A band-filling lower bound for the Kondo lattice model on the triangular bilayer at n = 1

Spin-½ electrons move on an infinite two-dimensional lattice with sites A and B in each cell. Each site i also has a localized spin ½, labelled i′. Each cell's bonds, with the far end's cell offset in brackets, are of two types:
  α: A–A(1,0), B–B(1,0), A–A(0,1), B–B(0,1), A–A(1,1), B–B(1,1), with t = 1
  β (between the layers): A–B, with t = 0.5
Each site has seven bonds.

  H = −Σ_bonds t T_ij + Σ_sites J_K S_i·S_i′,

with T_ij = Σ_σ (c†_iσ c_jσ + h.c.), n_i = n_i↑ + n_i↓ and S_i the spin at i. Here J_K = 2. There is n = 1 electron per site, and e is the ground-state energy per site. How well does Pauli's principle for composite fermions bound e?

Bounds are rounded outwards (lower ones down, upper ones up). Gaps and percentages come from the printed numbers.

All sites are equivalent, so a ground state averaged over lattice symmetries and spin rotations has ⟨n_iσ⟩ = 1/2. Let F_i = (S_i′·σ)c_i, with σ the Pauli matrices, and y = S_i·S_i′. Summed over spin, c†F = 2y and F†F = (3/4)n_i − 2y. The mean anticommutators are 1 for c and 3/4 − 2⟨y⟩ for F, with no cross term, and ⟨y⟩ ≥ −3/4 makes the latter at most 9/4. For any μ and λ, H − (μ − 3λ/4)N is a quadratic form in (c, F), and each level ε of the hopping matrix gives it the block [[ε − μ, 0.5 + λ/2], [0.5 + λ/2, λ]]. Since 0 ≤ A†A ≤ {A, A†} for any sum A of these operators, the matching block of occupations lies between 0 and diag(1, 9/4). Its least energy f is the sum of the negative eigenvalues of that diagonal matrix times the form's block. They solve E² − τE + D = 0, with τ the product's trace and D its determinant. With both spins,
  e ≥ μ − 0.75λ + 2 avg f(ε),
where avg is the mean over the levels.

At wave vector k the levels solve ε² + (4 cos k₁ + 4 cos k₂ + 4 cos(k₁ + k₂))ε + 5.75 + 4 cos k₁ + 4 cos k₂ + 2 cos 2k₁ + 4 cos(k₁ + k₂) + 4 cos(k₁ − k₂) + 2 cos 2k₂ + 4 cos(2k₁ + k₂) + 4 cos(k₁ + 2k₂) + 2 cos(2k₁ + 2k₂) = 0. Let w sum the products of t over the walks of j steps from A to each site. By j:
    1: 1 on A(−1,−1), A(−1,0), A(0,−1), A(0,1), A(1,0), A(1,1); 0.5 on B. Σw² = 6.25.
    2: 6.25 on A; 2 on 12 sites; 1 on 12 sites. Σw² = 99.0625.
    3: 15.75 on 6 sites; 12 on A; 9.125 on B; 6 on 12 sites; 3 on 24 sites; 1.5 on 6 sites; 1 on 6 sites. Σw² ≈ 2383.1.
    4: 99.0625 on A; 63 on 6 sites; 51 on 6 sites; 35.5 on 6 sites; 30.5 on 6 sites; 24 on B; 16 on 12 sites; 12 on 18 sites; 6 on 18 sites; 4 on 12 sites; 2 on 6 sites; 1 on 6 sites. Σw² ≈ 69486.
The moment M_j = avg ε^j is (−1)^j w at the start, and M_2j = Σw². These and longer walks give M_1 = 0, M_2 = 6.25, M_3 = −12, M_4 = 99.0625, M_5 = −390, M_6 ≈ 2383.1, M_7 = −11996.25 and M_8 ≈ 69486. Numbers marked ≈ are rounded from exact fractions, which the later steps use.

A site's |t| add up to 6.5, so x = ε/6.5 lies in [−1, 1], and any polynomial p(x) ≤ f there gives a bound. It suffices that p ≤ 0, p ≤ τ and p² − τp + D ≥ 0, which exact root isolation confirms. The mean of x^j is M_j/6.5^j, shown rounded where it is long.
  μ = −0.2, λ = 0.1: τ = ε + 0.425, D = 0.225ε − 0.635625, p = −3.527x² + 3.277x − 0.764, and −0.275 + 2(−0.764 − 3.527 × 25/169) gives e ≥ −2.8465.
  μ = 0.4, λ = 0.2: τ = ε + 0.05, D = 0.45ε − 0.99, p = −1.195x⁴ − 3.384x³ − 3.634x² + 4.566x − 1, and 0.25 + 2(−1 − 3.634 × 25/169 − 3.384 × (−0.043696) − 1.195 × 0.055495) gives e ≥ −2.6621.
  μ = 0.2, λ = 0.2: τ = ε + 0.25, D = 0.45ε − 0.9, p = 1.17x⁶ + 2.906x⁵ + 0.626x⁴ − 3.814x³ − 4.369x² + 4.324x − 0.844, and 0.05 + 2(−0.844 − 4.369 × 25/169 − 3.814 × (−0.043696) + 0.626 × 0.055495 + 2.906 × (−0.033612) + 1.17 × 0.031599) gives e ≥ −2.6493.
For the last, with each entry rounded from its exact value:
ε | τ | D | roots | f | p
−6.5 | −6.250 | −3.825 | −6.812, 0.562 | −6.812 | −6.833
−4.875 | −4.625 | −3.094 | −5.218, 0.593 | −5.218 | −5.219
−3.25 | −3.000 | −2.363 | −3.648, 0.648 | −3.648 | −3.655
−1.625 | −1.375 | −1.631 | −2.138, 0.763 | −2.138 | −2.139
0 | 0.250 | −0.900 | −0.832, 1.082 | −0.832 | −0.844
1.625 | 1.875 | −0.169 | −0.086, 1.961 | −0.086 | −0.090
3.25 | 3.500 | 0.563 | 0.169, 3.331 | 0 | −0.103
4.875 | 5.125 | 1.294 | 0.266, 4.859 | 0 | −0.572
6.5 | 6.750 | 2.025 | 0.315, 6.435 | 0 | −0.001

Upper bounds come from trial states. Uncorrelated sites, filled at random so as to minimize just the on-site terms, have energy −1.5. A Fermi sea among frozen local spins (hardly any net spin) gives e ≤ −2.0643. Separate strips holding 3/7 of the bonds, in matrix-product states of bond dimension 50, give e ≤ −1.8779. A gap is the distance from a lower bound to −2.0643, relative to the energy −1.5 + 2.0643 = 0.5643 gained over the uncorrelated sites.

Higher degrees use longer walks:
highest degree allowed | μ | λ | lower bound | gap | seconds
2 | −0.2 | 0.1 | −2.8465 | 139% | 0.1
4 | 0.4 | 0.2 | −2.6621 | 106% | 0.1
6 | 0.2 | 0.2 | −2.6493 | 104% | 0.1
8 | 0.24 | 0.12 | −2.6201 | 98% | 0.1
12 | 0.24 | 0.12 | −2.6166 | 98% | 0.4
16 | 0.23 | 0.14 | −2.6145 | 98% | 0.5
24 | 0.23 | 0.14 | −2.6136 | 97% | 2

Bounding the two parts of H separately gives −2.0285 for the free band (at degree 24) and −1.5 for the on-site term, or −3.5285 together, a gap of 259%. The table's last row closes 62% of that. With λ = 0, which leaves out the identity for F†F, degree 24 gives −2.6692 in place of −2.6136.

Anderson's bound instead spreads one cell of H − μN over equivalent terms of an operator h on the sites A00 B00 A01 A11, numbered from 1, and takes its lowest level over all particle numbers. Sites are named by position, so B10 is site B of cell (1,0). The best weights, at μ = 2.03, round to
  h = −4.32(T_13 + T_14)/2 − 1.68 T_34 − 0.5 T_12 + 2.25 S_1·S_1′ + 0.01 S_2·S_2′ + 1.74(S_3·S_3′ + S_4·S_4′)/2 − 1.35 n_1 + 0.03 n_2 − 2.74(n_3 + n_4)/2.
With 0, 1, 2, … electrons the lowest levels are about 0.00, −6.17, −10.93, −11.445, −11.447, −11.445, −11.17, −10.36, −8.12. The proved minimum gives e ≥ [−11.4469 + 2.03 × 2]/2 ≥ −3.6935. A separate certificate, not shown, has less rounded coefficients, and its own minimum over all particle numbers gives −3.6924.
Below, n varies, and new upper bounds are from mean-field states.
n | separate parts | degree 24 | cluster | upper bound
1/4 | −1.5808 | −1.3388 | −1.8485 | −1.2158
1/2 | −2.6106 | −2.1032 | −3.3317 | −1.8828
3/4 | −3.2246 | −2.4895 | −4.0698 | −2.1379
1 | −3.5285 | −2.6136 | −3.6924 | −2.0643
The cluster never beats the degree-24 bound here.

Result: −2.6136 ≤ e ≤ −2.0643, a gap of 97%. The lower bound comes from band filling at degree 24, by a separate certificate that is not shown.